Ground-state bootstrap of an anharmonic well in a magnetic field

A spinless particle of unit mass and charge moves in ℝ², with ħ = 1, in a uniform field B = 2 across the plane. H = ½(p − A)² + V, with A = ½B(−y, x) and
  V = (x² − 2)² + 0.5(y − x²/2)².
Bound the ground energy E₀ on both sides.

Bounds, including those on trial energies, are rounded outwards (lower ones down, upper ones up). Widths, growth factors and percentages come from the printed numbers, and keep two significant digits.

Expanded,
  H = 0.5p_x² + 0.5p_y² − xp_y + yp_x + 1.125x⁴ − 0.5x²y − 3.5x² + y² + 4.
Means are averaged over the symmetry x → −x with complex conjugation. The equations of motion are
  i[H, x] = p_x + y
  i[H, y] = p_y − x
  i[H, p_x] = p_y − 4.5x³ + xy + 7x
  i[H, p_y] = −p_x + 0.5x² − 2y
and stationarity gives
  O = x: ⟨p_x⟩ + ⟨y⟩ = 0
  O = p_y: −⟨p_x⟩ + 0.5⟨x²⟩ − 2⟨y⟩ = 0
  O = xy: ⟨xp_y⟩ + ⟨yp_x⟩ − ⟨x²⟩ + ⟨y²⟩ = 0
  O = xp_x: ⟨p_x²⟩ + ⟨xp_y⟩ + ⟨yp_x⟩ − 4.5⟨x⁴⟩ + ⟨x²y⟩ + 7⟨x²⟩ = 0
  O = yp_y: ⟨p_y²⟩ − ⟨xp_y⟩ − ⟨yp_x⟩ + 0.5⟨x²y⟩ − 2⟨y²⟩ = 0
No operator lowers the ground energy, so ⟨O†[H, O]⟩ ≥ 0:
  O = x − iy: −⟨xp_y⟩ + ⟨yp_x⟩ + ⟨x²⟩ + ⟨y²⟩ + 1 ≥ 0
  O = p_x + ip_y: −⟨p_x²⟩ − ⟨p_y²⟩ + 4.5⟨x³p_y⟩ + 0.5⟨x²p_x⟩ − ⟨xyp_y⟩ − 7⟨xp_y⟩ − 2⟨yp_x⟩ + 6.75⟨x²⟩ − 0.5⟨y⟩ − 2.5 ≥ 0
  O = p_x − ip_y: ⟨p_x²⟩ + ⟨p_y²⟩ − 4.5⟨x³p_y⟩ − 0.5⟨x²p_x⟩ + ⟨xyp_y⟩ + 7⟨xp_y⟩ + 2⟨yp_x⟩ + 6.75⟨x²⟩ − 0.5⟨y⟩ − 2.5 ≥ 0
  O = p_x − ix: −⟨p_x²⟩ + ⟨xp_y⟩ − ⟨yp_x⟩ − 4.5⟨x⁴⟩ + ⟨x²y⟩ + 13.75⟨x²⟩ − 0.5⟨y⟩ − 3 ≥ 0
  O = p_y − iy: −⟨p_y²⟩ + ⟨xp_y⟩ − ⟨yp_x⟩ + 0.5⟨x²y⟩ − 2⟨y²⟩ + 1.5 ≥ 0
Products of x and p are Weyl-ordered.

The lowest Landau level and V ≥ 0 give E₀ ≥ 1. With mixed moments, H equals 1 + v†Gv, where the positive pivots of G's Gaussian elimination show that it is a sum of squares:
  v = (ip_y, p_x, y, x², ix, 1), G = [0.5, 0.431, 0.673, −0.121, −0.5, 0; 0.431, 0.5, 0.5, 0, −0.463, 0; 0.673, 0.5, 1, −0.25, −0.653, 0; −0.121, 0, −0.25, 1.125, 0.095, −2.01; −0.5, −0.463, −0.653, 0.095, 0.52, 0; 0, 0, 0, −2.01, 0, 4.136], pivots ≈ 0.50, 0.13, 0.044, 1.0, 0.012, 0.096
So E₀ ≥ 1.

By themselves, squares O†O with O above weight 2 add nothing, since their leading terms can't cancel. They count in the rows that impose both ⟨O†O⟩ ≥ 0 and ⟨O†[H, O]⟩ ≥ 0. The weights are 1 for x and 2 for y and each momentum. The table has the least and greatest ⟨H⟩ that the constraints allow, for all O up to a weight, from exactly checked semidefinite duals. The width between them is relative to E₀ − min V ≈ 2.65.

constraints | free moments | lower | upper | width | seconds
squares only | 11 | 1.13 | none | — | 0.01
both, weight 2 | 5 | 1.13 | 3.95 | 1.1 | 0.02
both, weight 3 | 11 | 2.47 | 3.92 | 0.55 | 0.03
both, weight 4 | 19 | 2.6473 | 2.733 | 0.032 | 0.08
both, weight 5 | 34 | 2.6517 | 2.6567 | 0.0019 | 0.3
both, weight 6 | 46 | 2.653208 | 2.6543 | 4.1×10⁻⁴ | 2
both, weight 7 | 74 | 2.65322528 | 2.65409 | 3.3×10⁻⁴ | 6
both, weight 8 | 90 | 2.65322606 | 2.65322616 | 3.8×10⁻⁸ | 32

A trial state with 46 oscillator states a mode gives E₀ ≤ 2.65322607. With constraints left out at weight 5, each bound's distance from the opposite end of the best interval, [2.65322606, 2.65322607], grows by the factor in brackets:

restriction | lower | upper
momenta appear in no product | 2.08 (×380) | 3.94 (×370)
no product of two momenta | 2.635 (×12) | 2.81 (×45)
no O above weight 2 mixes variables | 2.608 (×30) | 3.04 (×110)
⟨O†[H, O]⟩ ≥ 0 only to weight 4, stationarity kept | 2.6473 (×3.9) | 2.733 (×23)
⟨O†O⟩ only to weight 4 | 2.6504 (×1.9) | 2.664 (×3.1)

With ⟨H⟩ at most the trial state's energy, the constraints bound other means, beside uncertified values.

mean of | certified at weight 5 | an optimum with squares only
L = xp_y − yp_x | [2.459, 2.508] | 2.38
x² + y² | [2.896, 2.926] | 3.25
y | [0.8516, 0.8568] | 1.00
x² − y² | [0.5011, 0.5108] | 0.76
(x² + y²)² | [11.47, 11.63] | not fixed

The trial states (x + iy)ᵐ exp(−(x² + y²)/4v) have energies
  m = 0: 0.25/v + 4 − 2.5v + 3.375v² ≤ 4.094 at v = 0.51
  m = 1: 0.5/v + 3 − 5v + 10.125v² ≤ 3.870 at v = 0.4
  m = 2: 0.75/v + 2 − 7.5v + 20.25v² ≤ 3.997 at v = 0.34
At B = 0, weight 5 and a trial state put the ground energy in [2.38860, 2.38892], so the diamagnetic shift is in [0.264306, 0.264627]. Keeping the zero-field state adds B²⟨x² + y²⟩/8 ≈ 1.39, which is 430% above the shift's upper bound. In other fields, at weight 5:

B | E₀ | ⟨xp_y − yp_x⟩
1 | [2.473, 2.491] | [1.11, 1.23]
3 | [2.8956, 2.9027] | [3.835, 3.883]
4 | [3.196, 3.209] | [5.230, 5.282]